Counting the levels of a sum of two powers

In the continuum in three dimensions, H = −∇² + V(r) (ħ = 1, mass ½), with V(r) = r − 0.2/r^(3/2). For E = 7.5, 6 and 4.7, limit the number N(ℓ) of levels below E with angular momentum ℓ, and the total Σ(2ℓ + 1)N(ℓ).

Limits and their constants are rounded outwards to the digits shown (lower ones down, upper ones up), before being turned into whole counts. The tables' limits and the percentages come from the printed numbers.

In t = ln r, N(ℓ) counts the levels of −d²/dt² − q below −λ², where λ = ℓ + ½ and q = r²(E − V). At E = 7.5, q = 0.2√r + 7.5r² − r³, which peaks at r ≈ 5.0 and vanishes at 7.51. As q ≤ 62.95 ≤ 8.5², only ℓ ≤ 7 can count (Hardy). Each nodal interval needs its own share of ∫q₊^p dt, where q₊ = max(q, 0) (Bargmann for p = 1, otherwise Glaser–Martin–Grosse–Thirring):
∫q₊ dt ≈ 71.408, times 1/2, gives N ≤ 35.71/λ
∫q₊² dt ≈ 3019.4, times 3/16, gives N ≤ 566.2/λ³
∫q₊⁴ dt ≈ 8252900, times 945/8192, gives N ≤ 952100/λ⁷
∫√q₊ dt ≈ 14.720, times 2/π, gives N ≤ 9.38, as V is monotonic (Calogero–Cohn)
Solvable wells in t, with y ∝ r^b, give both limits. Morse's c + A(2y − y²) has ⌈(√A − √(λ² − c))/|b| − ½⌉ levels. A negative count means none. Interval arithmetic proves:
(a) Aimed at ℓ = 0, y = (r/5)² allows q ≥ −0.06 + 63(2y − y²), so N ≥ ⌈3.468 − √(λ² + 0.06)/2⌉.
(b) Aimed at ℓ = 0, y = (r/5)^(3/2) allows q ≤ 0.02 + 63(2y − y²), so N ≤ ⌈4.792 − 2√(λ² − 0.02)/3⌉.
The table has the three integral limits that depend on λ, which are to be rounded down, and the lettered ones, which are to be rounded up. Then come the range that all the limits prove, Calogero and Cohn's included, and the true N from a validated node count.
ℓ | p=1 | p=2 | p=4 | (a) | (b) | proved | N
0 | 71.5 | 4530 | 122000000 | 3.18 | 4.48 | 4–5 | 4
1 | 23.9 | 168 | 55800 | 2.70 | 3.80 | 3–4 | 4
2 | 14.3 | 36.3 | 1560 | 2.21 | 3.13 | 3–4 | 3
3 | 10.3 | 13.3 | 148 | 1.71 | 2.47 | 2–3 | 3
4 | 7.94 | 6.22 | 25.5 | 1.21 | 1.80 | 2 | 2
5 | 6.50 | 3.41 | 6.26 | 0.71 | 1.13 | 1–2 | 1
6 | 5.50 | 2.07 | 1.95 | 0.21 | 0.46 | 1 | 1
7 | 4.77 | 1.35 | 0.72 | −0.29 | −0.20 | 0 | 0
The total, 94, is bracketed by 4 + 9 + 15 + 14 + 18 + 11 + 13 = 84 and 5 + 12 + 20 + 21 + 18 + 22 + 13 = 111. For ℓ ≤ 7, Bargmann alone allows 534, and all the integrals 244. Numerically, as λ rises from ½, N drops at λ ≈ 1.72, 3.54, 5.32 and 7.07. These have Σλ ≈ 17.65 and Σλ³ ≈ 553.4, which are 49% and 98% of their Lieb–Thirring limits, 35.71 and 566.2.

At E = 6, q = 0.2√r + 6r² − r³, which peaks at r ≈ 4.0 and vanishes at 6.01. As q ≤ 32.41 ≤ 6.5², only ℓ ≤ 5 can count. The integrals are about 36.9804, 802.03, 580440 and 10.863, so N ≤ 18.491/λ, 150.4/λ³, 66960/λ⁷ and 6.92.
(a) Aimed at ℓ = 0, y = (r/4)² allows q ≥ 32(2y − y²), so N ≥ ⌈2.328 − λ/2⌉.
(b) Aimed at ℓ = 0, y = (r/4)^(3/2) allows q ≤ 0.02 + 33(2y − y²), so N ≤ ⌈3.330 − 2√(λ² − 0.02)/3⌉.
ℓ | p=1 | p=2 | p=4 | (a) | (b) | proved | N
0 | 36.99 | 1210 | 8580000 | 2.07 | 3.02 | 3–4 | 3
1 | 12.4 | 44.6 | 3920 | 1.57 | 2.34 | 2–3 | 2
2 | 7.40 | 9.63 | 110 | 1.07 | 1.67 | 2 | 2
3 | 5.29 | 3.51 | 10.5 | 0.57 | 0.999 | 1 | 1
4 | 4.11 | 1.66 | 1.80 | 0.07 | 0.34 | 1 | 1
5 | 3.37 | 0.91 | 0.44 | −0.43 | −0.33 | 0 | 0
The total, 35, is bracketed by 3 + 6 + 10 + 7 + 9 = 35 and 4 + 9 + 10 + 7 + 9 = 39.

At E = 4.7, q = 0.2√r + 4.7r² − r³, which peaks at r ≈ 3.1 and vanishes at 4.72. As q ≤ 15.74 ≤ 4.5², only ℓ ≤ 3 can count. The integrals are about 18.172, 190.13, 32418 and 7.9006, so N ≤ 9.086/λ, 35.65/λ³, 3740/λ⁷ and 5.03.
(a) Aimed at ℓ = 0, y = (r/3.1)² allows q ≥ 15(2y − y²), so N ≥ ⌈1.436 − λ/2⌉.
(b) Aimed at ℓ = 0, y = (r/3.1)^(3/2) allows q ≤ 0.02 + 16(2y − y²), so N ≤ ⌈13/6 − 2√(λ² − 0.02)/3⌉.
ℓ | p=1 | p=2 | p=4 | (a) | (b) | proved | N
0 | 18.2 | 286 | 479000 | 1.18 | 1.85 | 2 | 2
1 | 6.06 | 10.6 | 219 | 0.68 | 1.18 | 1–2 | 1
2 | 3.64 | 2.29 | 6.13 | 0.18 | 0.51 | 1 | 1
3 | 2.60 | 0.84 | 0.59 | −0.32 | −0.16 | 0 | 0
The total, 10, is bracketed by 2 + 3 + 5 = 10 and 2 + 6 + 5 = 13.